N-representability conditions along a potential curve: starting from 4 electrons in 5 orbitals of the singlet [OH][Al]

We compare three geometries.
A. The singlet AlHO (SMILES [OH][Al]). Bond lengths in Å: O–Al 1.65; O–H 0.95.
B. The singlet AlHO, with its O–H bond stretched from 0.95 to 1.10 Å. Bond lengths in Å: O–Al 1.65.
C. The singlet AlHO, with its O–H bond stretched from 0.95 to 1.60 Å. Bond lengths in Å: O–Al 1.65.

We keep 4 electrons in 5 localized RHF/cc-pVDZ orbitals, and freeze the other 18. Filled in the mean field: 1 = σ(O–H), 2 = s(Al). Empty: 3 = σ*(O–H), 4 = p(Al), 5 = σ*(O–Al).

H = Σ h_pq E_pq + ½ Σ (pq|rs)(E_pq E_rs − δ_qr E_ps), where E_pq = a_p†a_q + b_p†b_q, and a and b annihilate up and down electrons. Our bounds are for this finite model, defined by these rounded integrals, with h_pq = h_qp, (pq|rs) = (qp|rs) = (rs|pq) and all others zero. Repulsion integrals under 10 were replaced by their mean field. All energies are in millihartree. H leaves out the nuclear repulsion and the frozen electrons' energy, which change with the geometry, so only the gaps can be compared between geometries. Each integral is given at A/B/C.
h11 = −2198/−1956/−1507, h22 = −1074/−1076/−1098, h33 = −1017/−1075/−1088, h44 = −924/−918/−911, h55 = −811/−806/−793, h12 = −3/11/69, h13 = −153/−151/−159, h15 = 1/2/−1, h23 = 24/32/29, h25 = 64/63/65, h35 = −70/−65/−65
(11|11) = 855/765/560, (11|22) = 189/191/204, (11|33) = 724/672/527, (11|44) = 243/241/241, (11|55) = 304/301/299, (22|22) = 361/360/351, (22|33) = 176/175/179, (22|44) = 307/306/304, (22|55) = 287/287/287, (33|33) = 705/678/582, (33|44) = 222/218/207, (33|55) = 281/273/253, (44|44) = 311/311/311, (44|55) = 284/284/283, (55|55) = 323/321/314
(13|13) = 179/183/182, (15|15) = 0/0/18, (23|23) = 0/0/13, (24|24) = 64/63/62, (25|25) = 40/40/41, (35|35) = 0/0/10, (45|45) = 23/23/22
(11|12) = 0/0/−10, (11|13) = 109/99/89, (11|15) = −23/−31/−41, (11|23) = −17/−22/−43, (11|25) = −42/−42/−42, (11|35) = −25/−23/−26, (22|12) = 0/0/−12, (22|13) = 22/26/35, (22|15) = 11/14/21, (22|23) = 10/13/29, (22|25) = 21/21/20, (33|13) = 28/16/0, (33|15) = −20/−28/−40, (33|23) = −19/−26/−57, (33|25) = −38/−36/−33, (33|35) = −24/−22/−18, (44|12) = 0/0/−17, (44|13) = 39/44/55, (44|15) = 0/0/13, (44|23) = 0/0/18, (44|25) = −13/−13/−12, (55|12) = 0/0/−21, (55|13) = 60/66/80, (55|25) = −21/−20/−17, (55|35) = −17/−16/−17
(12|13) = 0/0/−27, (13|15) = 0/0/−11, (13|23) = 0/0/13, (13|25) = 0/−10/−11, (13|35) = −15/−16/−23, (24|45) = −17/−17/−16

We want one set of conditions that bounds the energy E of the lowest singlet well at all three geometries. Which are needed where? The variational 2-RDM (two-electron reduced density matrix) lower bound, or bootstrap, is a semidefinite program. Its unknowns are the one- and two-body moments (expectation values), and it minimizes ⟨H⟩ under conditions that the true state meets. The moments that it finds, the minimizer, need not be those of any state. They can be taken real, and averaged over spin rotations and the changes of orbitals' signs that leave H unchanged. We start with the sum rules ⟨N⟩ = 4, ⟨E_pq N⟩ = 4⟨E_pq⟩ and ⟨S²⟩ = 0, and with ⟨O†O⟩ ≥ 0 for every O that removes two electrons (the P condition), adds two (Q) or moves one (G). At each step we try further conditions, going on to larger ones, up to a limit, if none gains much. We shortlist them by their results, and from that list keep the cheapest that lowers the largest gap at least three quarters as much as the best.

For orbital 1, say, α1 = a1†a1, β1 = b1†b1, α1′ = 1 − α1, n1 = E11, m1 = 2 − n1, S1 is its spin, and z1, s1 and d1 project on zero, single and double occupation. Numbers are computed in floating point unless they are called proved. Proved bounds are rounded outwards. Unproved energies and gains can be off by 1 in their last digit, as we round them so that they add up. Working uses the printed numbers, an expectation value given without working uses the unrounded moments, and a 0 may be a small number rounded.

The upper bounds come from trial states. Their main configurations are given as the number of electrons in each orbital, with their weights rounded down.
At A, the lowest singlet eigenvector is at −4597.106, with 22000 97.3%, 20020 1.7%, 02200 0.67%, 20002 0.16%, 21001 0.02%.
At B, the lowest singlet eigenvector is at −4206.049, with 22000 96.7%, 20020 1.6%, 02200 1.2%, 20002 0.16%, 21001 0.02%, 00220 0.02%.
At C, the lowest singlet eigenvector is at −3539.643, with 22000 91.6%, 02200 5.7%, 20020 1.4%, 12100 0.35%, 11200 0.19%, 20002 0.18%.

Step 1. P, Q and G leave gaps of 0.220, 0.352 and 1.051.

We look at A. We show a few of the moments, rounded, in units of 10⁻⁵. We mostly pick ones that differ a lot from the trial state's, or that a test below depends on.
moment | meaning | trial state | minimizer
m1m2 | holes in σ(O–H) times holes in s(Al) | 61 | 2749
m1n4 | holes in σ(O–H) times electrons in p(Al) | 55 | 2595
m1n5 | holes in σ(O–H) times electrons in σ*(O–Al) | 13 | 162
m2n3 | holes in s(Al) times electrons in σ*(O–H) | 68 | 2736
n3n4 | electrons in σ*(O–H) times electrons in p(Al) | 54 | 2582
E31² | a pair from σ(O–H) to σ*(O–H) | −16509 | −16705
E42² | a pair from s(Al) to p(Al) | −26262 | −26351
Against the trial state, the minimizer changes the terms of H that move no electrons by +0.207. Among the others, it saves most on moving a pair from σ(O–H) to σ*(O–H) (−0.351).
With K = n3 + n4 + n5 electrons excited, ⟨K(K − 1)⟩/⟨K⟩ would be 1 for double excitations alone. It is 1.02 in the trial state and 2.02 in the minimizer, whose excitations come in larger bunches.

To find the numbered tests, we scan thousands of simple inequalities at the minimizer, and pick a few that it breaks, favouring short ones with a large estimated gain.

Erdahl's T1 condition is ⟨O†O + OO†⟩ ≥ 0 for any sum O of products of three annihilators. The three-body terms cancel.
(1) This tests the amplitude for moving a pair from s(Al) to p(Al) with the T1 operators u = a1a4b4 and v = a1a2b2, writing (u,v) for ⟨u†v + vu†⟩.
(u,u) = ⟨α1α4β4 + α1′α4′β4′⟩ = ⟨½ m1 + d4 − ½ m1n4⟩ = ½(1426) + 1772 − ½(2595) = 1187.5
(v,v) = ⟨α1α2β2 + α1′α2′β2′⟩ = ⟨1 − ½ m1 − m2 + z2 + ½ m1m2⟩ = 100000 − ½(1426) − 3906 + 1935 + ½(2749) = 98690.5
(u,v) = ⟨a4†b4†b2a2⟩ = ⟨½ E42²⟩ = ½(−26351) = −13175.5
For O = 7u + v, (O,O) = 49(1187.5) + 98690.5 + 14(−13175.5) = −27579, which is impossible. The trial state gives 32476. Mixing in 27579/60055 ≈ 46% of the trial state would repair it, so alone it can close at most that much of the gap.

We look at B.
moment | meaning | trial state | minimizer
m1m2 | holes in σ(O–H) times holes in s(Al) | 130 | 4580
m2n3 | holes in s(Al) times electrons in σ*(O–H) | 139 | 4540
m2n4 | holes in s(Al) times electrons in p(Al) | 6853 | 6992
m2n5 | holes in s(Al) times electrons in σ*(O–Al) | 724 | 777
E31² | a pair from σ(O–H) to σ*(O–H) | −22462 | −22689
Against the trial state, the minimizer changes the terms of H that move no electrons by +0.36. Among the others, it saves most on moving a pair from σ(O–H) to σ*(O–H) (−0.41), then a pair from s(Al) to p(Al) (−0.17).
⟨K(K − 1)⟩/⟨K⟩ is 2.37, against 1.03 in the trial state.

(2) An odd number of electrons in p(Al) and σ*(O–Al) leaves a net spin. With Y = 2 m2 − n4 − n5 − 1 and T = S4 + S5, Y + 2Tz is odd, so its square is at least 1, and averaging over rotations gives 3Y² + 4T² ≥ 3.
⟨Y²⟩ = ⟨1 + 3 n4 + 3 n5 + 8 z2 + 2 d4 + 2 d5 − 4 m2n4 − 4 m2n5 + 2 n4n5⟩ = 100000 + 3(3497) + 3(409) + 8(1916) + 2(1748) + 2(181) − 4(6992) − 4(777) + 2(33) = 99894
⟨T²⟩ = ⟨¾ s4 + ¾ s5 + 2 S4·S5⟩ = ¾(2) + ¾(47) + 2(−1) ≈ 35
⟨3Y² + 4T² − 3⟩ = 3(99894) + 4(35) − 300000 = −178, which is impossible. The trial state gives 147. So alone it can close at most 178/325 ≈ 55% of the gap.

We look at C. The unit is now 10⁻⁴.
moment | meaning | trial state | minimizer
m1m2 | holes in σ(O–H) times holes in s(Al) | 72 | 366
m2n3 | holes in s(Al) times electrons in σ*(O–H) | 101 | 383
m2n4 | holes in s(Al) times electrons in p(Al) | 637 | 683
E32 | an electron from s(Al) to σ*(O–H) | 111 | −4
E52² | a pair from s(Al) to σ*(O–Al) | −891 | −1025
Against the trial state, the minimizer changes the terms of H that move no electrons by +1.84. Among the others, it saves most on moving a pair from s(Al) to σ*(O–Al) (−0.55), then an electron from s(Al) to σ*(O–H) (−0.54), then a pair from s(Al) to p(Al) (−0.51).
⟨K(K − 1)⟩/⟨K⟩ is 1.38, against 1.03 in the trial state.

(3) This tests the amplitude for moving a pair from s(Al) to σ*(O–Al) with the T1 operators u = a2b2a4, v = a2b3a4 and w = a4a5b5.
(u,u) = ⟨α2β2α4 + α2′β2′α4′⟩ = ⟨½ n4 + z2 − ½ m2n4⟩ = 33
(v,v) = ⟨α2β3α4 + α2′β3′α4′⟩ = ⟨½ m2 − ¼ m2n3 − ¼ m2n4 + ¼ n3n4 − ⅓ S2·S3 + ⅓ S2·S4 − ⅓ S3·S4⟩ = 20
(w,w) = ⟨α4α5β5 + α4′α5′β5′⟩ = ⟨1 − ½ n4 − n5 + d5 + ½ n4n5⟩ = 9787
(u,v) = ⟨−b3†b2α2′ + b3†b2α4⟩ = ⟨−½ E32m2 + ⅓ E32n4 + ⅙ E42E34⟩ = −17
(u,w) = ⟨a5†b5†b2a2⟩ = ⟨½ E52²⟩ = −512
(v,w) = ⟨a5†b5†b3a2⟩ = ⟨½ E52E53⟩ = −6
For O = 19u + 13v + w, (O,O) = 361(33) + 169(20) + 9787 + 494(−17) + 38(−512) + 26(−6) = −2930, which is impossible. The trial state gives 4986. So alone it can close at most 2930/7916 ≈ 37% of the gap.

T2 is like T1, but for products of a creator followed by two annihilators. Braces limit O to some orbitals. Three sets in braces give the orbitals for each of O's three factors. Doublet or quartet limits O to that spin. We can ask that a few orbitals have a positive reduced density matrix, with only the electron numbers and spins that the other orbitals can complete. Its higher moments are new unknowns, shared with any other condition on those orbitals.
A condition's cost is its number of Lagrange multipliers: one for an equation or inequality, and r(r + 1)/2 for each spin block with r rows, which makes 1000 for P, Q and G. Its gain is the rise in the bound when we add it and solve again.
To search for good orbitals for a type of condition, we estimate the gains of many choices at one geometry, solve with up to three of the most promising, and list the best at that geometry. Other candidates may just take the orbitals of a numbered test. In all we solve with 16 conditions, and list 10.
condition | cost | gain at A | gain at B | gain at C | largest gap
(1) alone | 1 | 0.056 | 0.045 | 0.000 | 1.051
(2) alone | 1 | 0.001 | 0.013 | 0.000 | 1.051
(3) alone | 1 | 0.000 | 0.000 | 0.023 | 1.028
(3) with any coefficients | 6 | 0.001 | 0.020 | 0.025 | 1.026
quartet T1 on {1,2,3,4} | 10 | 0.000 | 0.000 | 0.000 | 1.051
quartet T2 on {1,2,3,5}†{1}{3} | 10 | 0.007 | 0.040 | 0.103 | 0.948
density matrix of {2,3} | 15 | 0.001 | 0.002 | 0.000 | 1.051
density matrix of {1,2} | 15 | 0.000 | 0.000 | 0.000 | 1.051
(1) for every choice of orbitals | 60 | 0.056 | 0.048 | 0.000 | 1.051
doublet T1 on {1}{1,3,5}{2,3,5} | 66 | 0.006 | 0.030 | 0.316 | 0.735
We keep doublet T1 on {1}{1,3,5}{2,3,5}, and the gaps become 0.214, 0.322 and 0.735.

Step 2. The largest gap is at C.
moment | meaning | trial state | minimizer
m1m2 | holes in σ(O–H) times holes in s(Al) | 72 | 208
m1n4 | holes in σ(O–H) times electrons in p(Al) | 42 | 142
m2n3 | holes in s(Al) times electrons in σ*(O–H) | 101 | 231
E42² | a pair from s(Al) to p(Al) | −2492 | −2548
E52² | a pair from s(Al) to σ*(O–Al) | −891 | −961
⟨K(K − 1)⟩/⟨K⟩ is 1.19, against 1.03 in the trial state.

T2′ extends T2 by letting each of its two squares add its own single annihilators, on any of the same orbitals, to O.
We solve with 21 conditions, and list 10.
condition | cost | gain at A | gain at B | gain at C | largest gap
density matrix of {3,4} | 15 | 0.000 | 0.000 | 0.000 | 0.735
density matrix of {4,5} | 15 | 0.000 | 0.000 | 0.001 | 0.734
T1 on {1,3,5} | 37 | 0.005 | 0.005 | 0.016 | 0.719
quartet T1 | 55 | 0.000 | 0.000 | 0.000 | 0.735
doublet T1 on {4}{1,2}{2,3,5} | 66 | 0.002 | 0.003 | 0.015 | 0.720
doublet T1 on {1,3}{3,5}{1,2,5} | 120 | 0.008 | 0.075 | 0.137 | 0.598
T2′ on {5}†{1,3}{2,5} | 146 | 0.003 | 0.042 | 0.018 | 0.717
T1 on {1,2,3,5} | 220 | 0.009 | 0.084 | 0.299 | 0.436
density matrices of {1,2,3}, {1,3,5} and {2,3,5} | 273 | 0.197 | 0.258 | 0.434 | 0.301
T2 on {1,3,5}†{1,3}{2,5} | 378 | 0.013 | 0.103 | 0.102 | 0.633
We keep the density matrices of {1,2,3}, {1,3,5} and {2,3,5}, and the gaps become 0.017, 0.064 and 0.301.

Step 3. The largest gap is at C. The unit is now 10⁻⁵.
moment | meaning | trial state | minimizer
d4 | p(Al) doubly occupied | 1596 | 1653
m1m2 | holes in σ(O–H) times holes in s(Al) | 715 | 1000
m1n4 | holes in σ(O–H) times electrons in p(Al) | 421 | 653
S3·S4 | spin correlation of σ*(O–H) and p(Al) | 0 | −8
E42² | a pair from s(Al) to p(Al) | −24917 | −25342

(4) The spin of p(Al) can't pair fully with σ(O–H) and σ*(O–H) at once. They have spin j ≤ 1, and its product with a spin ½ is at least −(j + 1)/2. So S4·(S1 + S3) ≥ −s4.
⟨s4 + S1·S4 + S3·S4⟩ = 7 + (−3) + (−8) = −4, which is impossible. The trial state gives 0.

(5) W = S3·S4 − 2 S4·S5 vanishes unless p(Al) has an unpaired electron. If only orbital 3 has one too, W ≥ −¾, and if only 5 has, W ≥ −½. If both have, W is −¼ in the quartet and ¼ ± ½√7 in the doublets. So, rounding down, W ≥ −(9/8) s4.
⟨(9/8) s4 + S3·S4 − 2 S4·S5⟩ = (9/8)(7) + (−8) − 2(6) ≈ −12.1, which is impossible. The trial state gives 0.

We solve with 18 conditions, and list 10.
condition | cost | gain at A | gain at B | gain at C | largest gap
(5) alone | 1 | 0.000 | 0.000 | 0.002 | 0.299
(4) for every choice of orbitals | 30 | 0.000 | 0.001 | 0.001 | 0.300
T1 on {1,2,3} | 37 | 0.000 | 0.000 | 0.000 | 0.301
quartet T1 | 55 | 0.000 | 0.000 | 0.000 | 0.301
(5) for every choice of orbitals | 60 | 0.000 | 0.001 | 0.002 | 0.299
density matrix of {2,4,5} | 91 | 0.001 | 0.015 | 0.039 | 0.262
density matrix of {1,3,4} | 91 | 0.000 | 0.001 | 0.003 | 0.298
T2′ on {2,3,5}†{2}{1,3,5} | 396 | 0.000 | 0.001 | 0.012 | 0.289
T2 on {1,2,3}†{1,3}{1,2,5} | 681 | 0.002 | 0.020 | 0.092 | 0.209
all of T1 | 875 | 0.004 | 0.035 | 0.201 | 0.100
We keep all of T1, and the gaps become 0.013, 0.029 and 0.100.

The non-parallelity error, the largest gap less the smallest, has gone from 0.831 to 0.087. For comparison, P, Q and G would leave 0.116, 0.164 and 0.239 with all of T1 at a cost of 875, or 0.000, 0.000 and 0.003 with all of T2′ at a cost of 10455.

For the conditions that we kept, the Lagrange multipliers write H as a constant plus terms with nonnegative expectation values (a sum-of-squares certificate, too long to print). Rounding them and the trial states, checking in exact arithmetic and rounding the result outwards proves −4597.119 ≤ E(A) ≤ −4597.105, −4206.078 ≤ E(B) ≤ −4206.048 and −3539.743 ≤ E(C) ≤ −3539.643.
Evaluating the certificate in the trial state shows where the remaining gap at C is, rounded so as to add up: 0.013 in P, 0.005 in Q, 0.018 in G, 0.016 in the density matrices of {1,2,3}, {1,3,5} and {2,3,5} and 0.048 in all of T1. The other condition has under 0.001.